Boundary terms in a cluster bound for the pair-hopping model on the triangular bilayer at n = 1

Spin-½ electrons move on an infinite two-dimensional lattice with sites A and B in each cell. Each cell's bonds, with the far end's cell offset in brackets, are of two types:
  α: A–A(1,0), B–B(1,0), A–A(0,1), B–B(0,1), A–A(1,1), B–B(1,1)
  β (between the layers): A–B
Each site has seven bonds.

  H = Σ_bonds [−t T_ij − W P_ij] + Σ_sites U d_i,

with T_ij = Σ_σ (c†_iσ c_jσ + h.c.), n_i = n_i↑ + n_i↓, d_i = n_i↑ n_i↓ and P_ij = c†_i↑ c†_i↓ c_j↓ c_j↑ + h.c. Here t = 1, W = −2 and U = 2. There is n = 1 electron per site, and e is the ground-state energy per site.

Take the cluster A00 B00 A01 B01 A11, with sites numbered 1 to 5 in that order. Sites are named by position, so B10 is site B of cell (1,0). Which equalities between the means of equivalent operators raise its lower bound on e most, starting from equal weights?

Bounds are rounded outwards (lower ones down, upper ones up). Gaps and percentages come from the printed numbers.

Averaging a ground state over the lattice's symmetries keeps its energy and gives equivalent terms equal means. All sites are equivalent. So if a cluster operator h has the same total coefficient, for each type of term, as one cell of H − μ Σ n_i, then 2e − 2μ = ⟨h⟩, which is at least the lowest level λ of h over all sectors of particle number and Sᶻ. Each bound has its own best μ, and a cluster's means refer to a mixture of the lowest states of h with the right density. The cluster has the bonds α 13 15 24 35, β 12 34. Equal weights give
  h = −1.5(T_13 + T_15 + T_24 + T_35) − 0.5(T_12 + T_34) + 0.8(d_1 + d_2 + d_3 + d_4 + d_5) + 3(P_13 + P_15 + P_24 + P_35) + (P_12 + P_34) − μ[0.4(n_1 + n_2 + n_3 + n_4 + n_5)],
and e ≥ −3.2113 at μ ≈ 1.66. The largest sector has 100 states. Some of the means that should agree are (uncertified)
  d_1 0.278, d_2 0.482, d_5 0.311;
  T_13 0.747, T_15 0.933, T_24 0.078;
  P_13 −0.258, P_15 0.034, P_24 −0.882;
  n_1 0.937, n_2 1.003, n_5 1.120.

Upper bounds come from trial states. Uncorrelated sites, filled at random so as to minimize just the on-site terms, have energy 0. A Hartree–Fock state in a doubled cell (local spins up to 0.07, hardly any net spin) gives e ≤ −1.3011. Separate strips holding 5/7 of the bonds, in matrix-product states of bond dimension 50, give e ≤ −1.1559. A gap is the distance from a lower bound to −1.3011, relative to the energy 1.3011 gained over the uncorrelated sites.

If operators F and G are equivalent in the lattice, a multiple of F − G may be added to h, and the best one forces ⟨F⟩ = ⟨G⟩. Below, operators are averaged over the permutations generated by (1 3)(2 4). We write S_i for the spin at i, X_ij = Σ_σ (c†_iσ c_jσ + h.c.) n_i,−σ, Y_ij = Σ_σ (c†_iσ c_jσ + h.c.)(n_i,−σ − n_j,−σ)² and R_kij = c†_k↑ c†_k↓ (c_i↓ c_j↑ + c_j↓ c_i↑) + h.c. For the five types of operator whose means disagree most, among simple ones on up to three orbitals, imposing just the most violated relation gives
  P_15 − P_24, with mean 0.916: e ≥ −3.0598;
  n_2 T_35 − n_5 T_24, with mean 0.906: e ≥ −3.1581;
  n_1 n_4 n_5 − n_2 n_4 n_5, with mean 0.865: e ≥ −3.1553;
  n_1 n_5 − n_2 n_4, with mean 0.863: e ≥ −3.1589;
  n_1 n_2 n_5 − n_1 n_2 n_4, with mean 0.862: e ≥ −3.1533.
Each step below makes such trials and keeps the best, reoptimizing all coefficients. An arrow is a translation, and ~ another symmetry.
step | F | G | their sites | ⟨F⟩, ⟨G⟩ before | both after | lower bound | its rise as a share of the starting gap
1 | P_15 | P_24 | A00 A11 ~ B00 B01 | 0.034, −0.882 | −0.038 | −3.0598 | 7.9%
2 | Y_24 | Y_13 | B00 B01 ~ A00 A01 | 0.840, 0.283 | 0.553 | −3.0289 | 1.6%
3 | T_24 | T_15 | B00 B01 ~ A00 A11 | 0.969, 0.728 | 0.958 | −2.9835 | 2.4%
4 | X_24 | X_13 | B00 B01 ~ A00 A01 | 0.650, 0.233 | 0.285 | −2.9283 | 2.9%
5 | n_1 n_2 n_3 | n_1 n_2 n_4 | A00 B00 A01 ~ A00 B00 B01 | 0.945, 0.496 | 0.926 | −2.9028 | 1.3%
6 | n_2 n_4 | n_1 n_5 | B00 B01 ~ A00 A11 | 1.008, 0.612 | 0.822 | −2.8841 | 1.0%
7 | d_5 T_14 | d_2 T_45 | A11 A00 B01 ~ B00 B01 A11 | 0.103, −0.086 | 0.077 | −2.8678 | 0.9%
8 | R_134 | R_512 | A00 A01 B01 ~ A11 A00 B00 | 0.034, −0.102 | −0.015 | −2.8630 | 0.3%
9 | P_13 | P_24 | A00 A01 ~ B00 B01 | −0.027, −0.128 | −0.096 | −2.8590 | 0.2%
10 | X_52 | X_23 | A11 B00 ~ B00 A01 | −0.006, −0.244 | −0.163 | −2.8467 | 0.6%
11 | n_5 T_14 | n_2 T_45 | A11 A00 B01 ~ B00 B01 A11 | −0.029, −0.115 | −0.038 | −2.8417 | 0.3%
12 | d_1 T_24 | d_2 T_13 | A00 B00 B01 ~ B00 A00 A01 | 0.281, 0.200 | 0.230 | −2.8357 | 0.3%
13 | R_524 | R_235 | A11 B00 B01 ~ B00 A01 A11 | 0.039, −0.105 | −0.066 | −2.8290 | 0.4%
14 | Y_15 | Y_13 | A00 A11 ~ A00 A01 | 0.458, 0.403 | 0.435 | −2.8278 | 0.1%
15 | n_2 S_3·S_5 | n_5 S_2·S_4 | B00 A01 A11 ~ A11 B00 B01 | −0.115, −0.163 | −0.120 | −2.8261 | 0.1%

At step 3 the largest mismatch, 0.517 between n_5 T_13 and n_1 T_35, would have gained 0.0090, against 0.0454 for the one kept. Steps 2, 4, 5, 6, 7, 8, 10, 11, 12, 13, 14 and 15 bring in operators that h did not contain. Rounded to three decimals, the final certificate, at μ = 1.447, adds to h
  1.66(P_15 − P_24) − 0.067(Y_24 − Y_13) + 0.803(T_24 − T_15) + 0.611(X_24 − X_13) + 0.099(n_1 n_2 n_3 − n_1 n_2 n_4) + 0.086(n_2 n_4 − n_1 n_5) − 0.05(d_5 T_14 − d_2 T_45) + 0.129(R_134 − R_512) + 0.7(P_13 − P_24) + 0.313(X_52 − X_23) + 0.185(n_5 T_14 − n_2 T_45) + 0.353(d_1 T_24 − d_2 T_13) + 0.158(R_524 − R_235) + 0.153(Y_15 − Y_13) + 0.149(n_2 S_3·S_5 − n_5 S_2·S_4).
With 0, 1, 2, … electrons the lowest levels are about 0.00, −4.18, −6.89, −8.07, −8.546, −8.547, −8.546, −8.41, −7.82, −4.67, −1.79. The proved minimum gives e ≥ [−8.5466 + 1.447 × 2]/2 = −2.8263. A separate certificate, not shown, has less rounded coefficients, and its own minimum over all particle numbers gives −2.8261.

Optimizing the weights of H's terms imposes 8 relations and gives −2.8887. Whole families, with S_ij = ½ c†_i σ c_j + h.c. (σ being the Pauli matrices), add to that:
family | more relations | lower bound | share of that gap closed
+ R_kij | 10 | −2.8367 | 3.3%
+ d_k T_ij | 10 | −2.8542 | 2.2%
+ n_k T_ij | 10 | −2.8552 | 2.1%
+ X_ij | 7 | −2.8554 | 2.1%
+ S_k·S_ij | 10 | −2.8603 | 1.8%
+ n_i d_j | 7 | −2.8697 | 1.2%
+ n_k S_i·S_j | 10 | −2.8781 | 0.7%
+ Y_ij | 3 | −2.8790 | 0.6%
+ d_k S_i·S_j | 10 | −2.8790 | 0.6%
+ d_i d_j | 3 | −2.8793 | 0.6%
+ n_i n_j | 3 | −2.8800 | 0.5%
+ T_ij | 1 | −2.8813 | 0.5%
+ S_i·S_j | 3 | −2.8838 | 0.3%
+ n_k n_i n_j | 3 | −2.8840 | 0.3%
+ the families on up to two orbitals together | 28 | −2.8260 | 3.9%
+ the families on up to three orbitals together | 91 | −2.7978 | 5.7%
The first eight families' largest mismatches at the optimized weights are R_524 0.087 against R_235 −0.184; d_5 T_14 0.094 against d_2 T_45 −0.122; n_5 T_14 0.136 against n_2 T_45 −0.360; X_24 0.499 against X_15 0.323; S_2·S_15 0.053 against S_1·S_24 −0.041; n_1 d_4 0.273 against n_2 d_5 0.210; n_1 S_4·S_5 0.010 against n_5 S_1·S_4 −0.020; Y_14 0.026 against Y_25 −0.142.
The family P_ij, with one relation, gains next to nothing alone and has no row. The last row took 3 s from a warm start, and the 15 chosen relations reach 93% of its gain over their starting point.

The gap 1.4967 of the best bound splits among the terms of H by the difference of their uncertified means:
term | coefficient per site | mean in the bound | in the best trial state | part of the gap
d_i | 2 | 0.2806 | 0.2458 | −0.070
T_ij on α bonds | −3 | 0.8098 | 0.5842 | 0.677
P_ij on α bonds | 6 | −0.0888 | 0.0398 | 0.772
T_ij on β bonds | −0.5 | 0.6255 | 0.6148 | 0.005
P_ij on β bonds | 1 | −0.0841 | 0.0286 | 0.113

Result: −2.7978 ≤ e ≤ −1.3011, a gap of 115%. The lower bound comes from adding the families on up to three orbitals together, by a separate certificate that is not shown.